Nucleation of superconductivity at a surface in a reversing magnetic field

The linearized Ginzburg–Landau operator H = −∂²/∂x² + (−i∂/∂y − A(x))² + V(x) acts in the continuum half-plane, with ∂ψ/∂x = 0 at x = 0. The field B = A′ is −1 for 0 < x < 1.5, 0 for 1.5 < x < 2 and 1 for x > 2, and A(0) = 0. V is −0.5 for 0 < x < 1.5, and otherwise 0. Enclose E, the bottom of the spectrum.

Bounds are rounded outwards (lower ones down, upper ones up), and the least values of G and the parabolas' minima are rounded down. Gaps come from the printed numbers.

Here A = −x, −1.5 and x − 3.5 in turn. For ψ = e^(iky)f(x), the potential for f is (A − k)² + V, with lowest level E(k).

From above, take f = 16 − x² on 0 < x < 4, and 0 elsewhere.
x | ∫f² | ∫f′² | ∫Af² | ∫A²f²
0 to 1.5 | 55923/160 | 9/2 | −31923/128 | 1083447/4480
1.5 to 2 | 40103/480 | 37/6 | −40103/320 | 120309/640
2 to 4 | 1696/15 | 224/3 | −1616/15 | 12728/105
The best k is ⟨A⟩ ≈ −0.8834, with energy 0.1563 + 1.0090 − 0.7804 − 0.3200 (the last from V), so E ≤ 0.065.

At k = −0.8, for any continuous F, expanding ∫(f′ + Ff)² ≥ 0 bounds E(k) by the least of G = F′ − F² + (A + 0.8)² + V.
x | F | G | least
0 to 0.25 | 0.12x | 0.26 − 1.6x + 0.9856x² | −0.079
0.25 to 0.5 | −0.06 + 0.36x | 0.4964 − 1.5568x + 0.8704x² | −0.065
0.5 to 0.75 | −0.12 + 0.48x | 0.6056 − 1.4848x + 0.7696x² | −0.076
0.75 to 1 | −0.15 + 0.52x | 0.6375 − 1.444x + 0.7296x² | −0.077
1 to 1.25 | −0.15 + 0.52x | 0.6375 − 1.444x + 0.7296x² | −0.077
1.25 to 1.5 | −0.1 + 0.48x | 0.61 − 1.504x + 0.7696x² | −0.068
1.5 to 1.75 | 0.92 − 0.2x | −0.5564 + 0.368x − 0.04x² | −0.095
1.75 to 2 | 0.99 − 0.24x | −0.7301 + 0.4752x − 0.0576x² | −0.075
2 to 2.25 | 0.59 − 0.04x | 6.9019 − 5.3528x + 0.9984x² | −0.088
2.25 to 2.5 | 0.14 + 0.16x | 7.4304 − 5.4448x + 0.9744x² | −0.092
above 2.5 | −0.71 + 0.5x | 7.2859 − 4.69x + 0.75x² | −0.047
The boundary term has the right sign, as F(0) = 0 ≥ 0, so E(−0.8) ≥ −0.095, against an uncertified estimate of 0.002.

Outside −4 ≤ k ≤ 2.5, |A − k| ≥ 2.5 for 0 ≤ x ≤ 2. Any zero of A − k then has 2.5 magnetic lengths of uniform field on each side. Cut out with Neumann ends, that oscillator starts above 0.98|B|, and the potential is higher everywhere else, so E(k) ≥ 0.98. In between, E(k) − k² is a minimum of functions linear in k, so it's concave and lies above its chords. Fine step potentials bound E(k) at each node:
k | E(k) ≥ | parabola below E back to the last node (rounded) | its minimum
−4 | 8.157 | – | –
−1 | 0.033 | k² + 2.2920k + 1.3250 | 0.011 at −1.15
−0.81 | 0.002 | k² + 1.6468k + 0.6798 | 0.001 at −0.82
−0.7 | 0.007 | k² + 1.5555k + 0.6058 | 0.000 at −0.78
0 | 0.449 | k² + 1.3314k + 0.4490 | 0.005 at −0.67
1.1 | 0.999 | k² − 0.6000k + 0.4490 | 0.359 at 0.30
2.5 | 0.999 | k² − 3.6000k + 3.7490 | 0.509 at 1.80
The weakest stretch, −0.81 to −0.7, gives E ≥ 0.000.

Finite elements at k = −0.787 give E ≤ 0.002365. Adding nodes where the bound is weakest, with each E(k) bounded to five places:
nodes | weakest k | lower | gap/max abs(B) | seconds
2 | −0.20 | −6.3 | 6.3 | 0.5
4 | −1.04 | −0.63 | 0.63 | 0.8
7 | −0.78 | 0.00161 | 7.6e-4 | 1
9 | −0.77 | 0.002299 | 6.6e-5 | 2
With 9 nodes, the parabolas stay above the unrounded upper bound outside [−0.81, −0.7], so any minimizing k lies there.

At k = −0.787, ⟨x⟩ ≈ 1.00, ⟨(A − k)²⟩ ≈ 0.226 and E″ ≈ 1.4, and the regions hold 0.7758, 0.1084 and 0.1158 of the state (uncertified). The band dips at least 0.997 below the bulk Landau level 1.